Is there a complete gap above band 2 of a rectangular lattice with plane group p2gg?

An atom in the infinite continuum has H = −∇² + V with

V = −2.5 cos x cos y + 2.5 sin x sin 2y − 1.5 sin 2x sin y.

The coordinates are the phases bᵢ·r of the cell's reciprocal basis, so ∇² = ∂x² + 0.5∂y², with energies in units of ħ²b₁²/2m. Reciprocal vectors G = (h, j) have integer entries, and |G|² = h² + 0.5j². Bound Δ = min E₃(k) − max E₂(k), over the whole Brillouin zone of the primitive cell.

Bounds are rounded outwards (lower ones down, upper ones up), and squared distances are rounded up. Percentages and bounds on Δ come from the printed numbers, unless marked “before rounding” or “by slope”.

Term by term V ≥ −(2.5×1 + 2.5×1 + 1.5×1) = −6.5, and subdividing the cell proves V ≥ v = −2.55. Treated as separate oscillators (uncertified), the wells give Δ ≈ 0.81.

well at (in units of π) | per primitive cell | V | curvatures κ | quanta √(2κ) | lowest level
(0.43, 0.72) | 4 | −2.54 | 1.67, 7.14 | 1.83, 3.78 | 0.27
(0, 0) | 2 | −2.50 | 0.329, 3.42 | 0.811, 2.62 | −0.78

Symmetry and time reversal leave 1/4 of the zone, a quadrilateral with corners Γ = (0, 0), Y = (0, 1/2), X = (1/2, 0) and S = (1/2, 1/2), where |k|² ≤ 3/8. Plane waves up to a cutoff give upper bounds. On the rest H(k) ≥ d(G) = (|G| − |k|max)² − 2.55. If every d exceeds −0.1, subtracting Σ V|G⟩⟨G|V/(d + 0.1) over them (Schur) gives a lower matrix, whose levels below −0.1 are lower bounds at every k. Where a coarse search puts the edges, the two matrices give:

G² up to | waves | least d | E₂ at Γ | E₃ at Γ
2 | 11 | (√3 − 0.612)² − 2.55 ≈ −1.3 | ≤ −0.594, no lower bound | ≤ −0.015, no lower bound
5.5 | 27 | (√6 − 0.612)² − 2.55 ≈ 0.8 | [−1.019, −0.856] | [−0.965, −0.295]
11 | 51 | (√12 − 0.612)² − 2.55 ≈ 5.6 | [−0.8829, −0.8748] | [−0.376, −0.364]
22 | 101 | (√24 − 0.612)² − 2.55 ≈ 15.8 | [−0.878277, −0.878253] | [−0.369736, −0.369693]

With 101 waves, the symmetry points and corners show that Δ ≤ −0.369 + 0.879 = 0.51:

k | levels for V = 0 | lower bands, roughly | E₂ | E₃
Γ | 0, 1/2 (×2) | −1.03 | [−0.879, −0.878] | [−0.370, −0.369]
Y | 1/8 (×2), 9/8 (×6) | −0.97 | [−0.971, −0.970] | [−0.196, −0.195]
X | 1/4 (×2), 3/4 (×4) | −0.95 | [−0.955, −0.954] | [−0.260, −0.259]
S | 3/8 (×4) | −0.95 | [−0.954, −0.953] | [−0.278, −0.277]

In between, use that H(k) − |k|² is affine in k. Cut the domain into six cells and freeze the two lowest states of each centre. Their top Ritz value is at least E₂ and convex in k, so the corners prove E₂ ≤ −0.835:

corners | top Ritz value there
Γ, (0, 1/4), (1/4, 1/4) | −0.843, −0.895, −0.884
Γ, (1/4, 0), (1/4, 1/4) | −0.835, −0.883, −0.892
(0, 1/4), Y, (1/4, 1/4) | −0.899, −0.948, −0.880
(1/4, 0), X, (1/4, 1/4) | −0.886, −0.915, −0.885
(1/4, 1/4), Y, S | −0.904, −0.898, −0.873
(1/4, 1/4), X, S | −0.886, −0.903, −0.903

For E₃, cut the domain afresh, and in each cell add to the lower matrix a large multiple of the projector on the centre's two lowest states. That has rank two, so the least eigenvalue μ is still at most E₃. For any point c, μ − |k − c|² is concave in k, so its least value at the corners bounds the whole cell. With rounded entries this gives E₃ ≥ −0.397:

corners | μ there | c | squared distance to c | least difference
Γ, (0, 1/4), (1/4, 1/4) | −0.392, −0.320, −0.317 | (0.02, 0.02) | 0.001, 0.027, 0.080 | −0.397
Γ, (1/4, 0), (1/4, 1/4) | −0.381, −0.348, −0.323 | (0.06, 0.03) | 0.005, 0.037, 0.061 | −0.386
(0, 1/4), Y, (1/4, 1/4) | −0.318, −0.211, −0.328 | (0.15, 0.25) | 0.023, 0.054, 0.010 | −0.341
(1/4, 0), X, (1/4, 1/4) | −0.346, −0.285, −0.332 | (0.25, 0.07) | 0.003, 0.065, 0.017 | −0.350
(1/4, 1/4), Y, S | −0.320, −0.235, −0.334 | (0.35, 0.48) | 0.037, 0.123, 0.023 | −0.358
(1/4, 1/4), X, S | −0.322, −0.295, −0.316 | (0.4, 0.29) | 0.024, 0.053, 0.033 | −0.349

Conversely, E₂ ≥ −0.878277 at Γ and E₃ ≤ −0.369693 there too, so Δ ≤ 0.508584. The slack is the distance to that, as a share of its size. Now bisect the worst cell repeatedly, each half keeping its parent's bound if that is better. Here the corner values and distances aren't rounded. For comparison, the last column uses only that √(E + 2.55) has slope at most 1 in k, with at least as many cells.

cells | max E₂ ≤ | min E₃ ≥ | Δ ≥ | slack | time | Δ ≥, by slope
2 + 2 | −0.728 | −0.502 | 0.226 | 56% | 26 ms | −1.351
6 + 6 | −0.835 | −0.393 | 0.442 | 13% | 92 ms | −0.488
24 + 24 | −0.87809 | −0.36979 | 0.50830 | 0.056% | 0.4 s | 0.005
100 + 24 | −0.87825 | −0.36979 | 0.50846 | 0.024% | 0.7 s | 0.296

So 0.50846 ≤ Δ ≤ 0.508584, and the gap is complete. Before rounding, the cutoff's uncertainty in the two levels behind the upper bound makes up 54% of this interval. Discarding the cells whose bounds rule them out puts the maximum within 0.032 of Γ and the minimum within 0.016 of Γ, up to symmetry. The oscillator estimate is about 1.6 times the gap.

The same proof at other depths gives:

V scaled by | max E₂ | min E₃ | Δ
0.25 | [0.305, 0.308] | [0.419, 0.420] | [0.111, 0.115]
0.5 | [−0.048, −0.047] | [0.221, 0.222] | [0.268, 0.270]
0.75 | [−0.450, −0.449] | [−0.050, −0.049] | [0.399, 0.401]
1 | [−0.878277, −0.87825] | [−0.36979, −0.369693] | [0.50846, 0.508584]